Two proposed lower bounds for masses 3, 1 and 1 and charges −1, −1 and 3/2

In the 3D continuum (ħ = 1), three particles with masses 3, 1 and 1 and charges −1, −1 and 3/2 have
H = p₁²/6 + p₂²/2 + p₃²/2 + 1/r₁₂ − 3/(2r₁₃) − 3/(2r₂₃).
E is the bottom of the spectrum at zero total momentum, with no exchange symmetry imposed.
Test these claims.
(a) With reduced masses 3/4 and 1/2, the cross term p₁·p₂ vanishes for s orbitals and the repulsion is positive, so E ≥ −27/32 − 9/16.
(b) Particle 1 has at least −27/32, and screens particle 2's attraction from 3/2 to 1/2, so E ≥ −27/32 − (1/2)·(1/2)²/2.

Final and intermediate bounds are rounded outwards (lower ones down, upper ones up) unless marked otherwise, with their coefficients rounded in the safe direction. The gap comes from the printed bounds.

1. A trial state. Any state's mean energy bounds E from above. Put r₁₂ = x + y, r₁₃ = x + z, r₂₃ = y + z, with volume r₁₂r₁₃r₂₃ dx dy dz. For the weight exp(−αx − βy − γz), let Π = αβγ. In units of 1/Π³, the overlap (the integral of 1) is 2(α + β + γ)(αβ + αγ + βγ) − 4Π, and the integral of 1/r₁₂ is 2α²β² + (α + β + γ)Π. By parts, ψ = e^(−F) has ⟨p²⟩ = ⟨∇²F⟩/2. Take ψ = exp(−r₁₂/2 − 4r₁₃ − r₂₃).
ψ² has (α, β, γ) = (9, 3, 10), Π = 270 and overlap 2·22·147 − 4·270 = 5388. 1/r₁₂ gives 2·27² + 5940 = 7398, 1/r₁₃ gives 2·90² + 5940 = 22140 and 1/r₂₃ gives 2·30² + 5940 = 7740.
Then p₁² gives (1/2)·7398 + 4·22140 = 92259, p₂² gives (1/2)·7398 + 7740 = 11439 and p₃² gives 4·22140 + 7740 = 96300. The kinetic energy is (1/6)·92259 + (1/2)·11439 + (1/2)·96300 = 69246 and the net attraction is −7398 + (3/2)·22140 + (3/2)·7740 = 37422.
Multiplying the exponents by λ gives ⟨H⟩ ≤ 12.852λ² − 6.9454λ. At λ ≈ 0.2702, E ≤ −6.9454²/(4·12.852) ≤ −0.9383.

2. A bound that holds. Since p₃² = (p₁ + p₂)² = p₁²/4 − p₂²/3 + (4/3)((3/4)p₁ + p₂)², the kinetic energy is at least that of masses 12/7 and 3/2 around a fixed centre. Without 1/r₁₂ the ground state is exp(−18r₁₃/7 − 9r₂₃/4), at −27/14 − 27/16 = −405/112, and the next level is 81/64 higher. The bare ground state has ⟨r₁₂⟩ = 3/(36/7) + 3/(9/2) − (3·(18/7)² + 7·(18/7)·(9/4) + 3·(9/4)²)/(2·(135/28)³) ≤ 0.9131, so by Cauchy–Schwarz 1/r₁₂ is at least 1/0.9131 times its projector. That lifts this one state and leaves the next level where it is.
E ≥ −405/112 + min(1/0.9131, 81/64) ≥ −2.5210.

3. The claims.
(a) comes to about −1.4062, which the bounds here don't decide. The argument fails. The term p₁·p₂ takes both signs, and a correlated state can make it negative.
(b) comes to −0.9063 (rounded down), and is false: the trial state lies at least 0.032 below it. By Newton's theorem 1/r₂₃ is the most that a spherical cloud can repel, so this is an upper bound.

Result: −2.5210 ≤ E ≤ −0.9383. The gap is 169% of the trial state's total binding, 0.9383.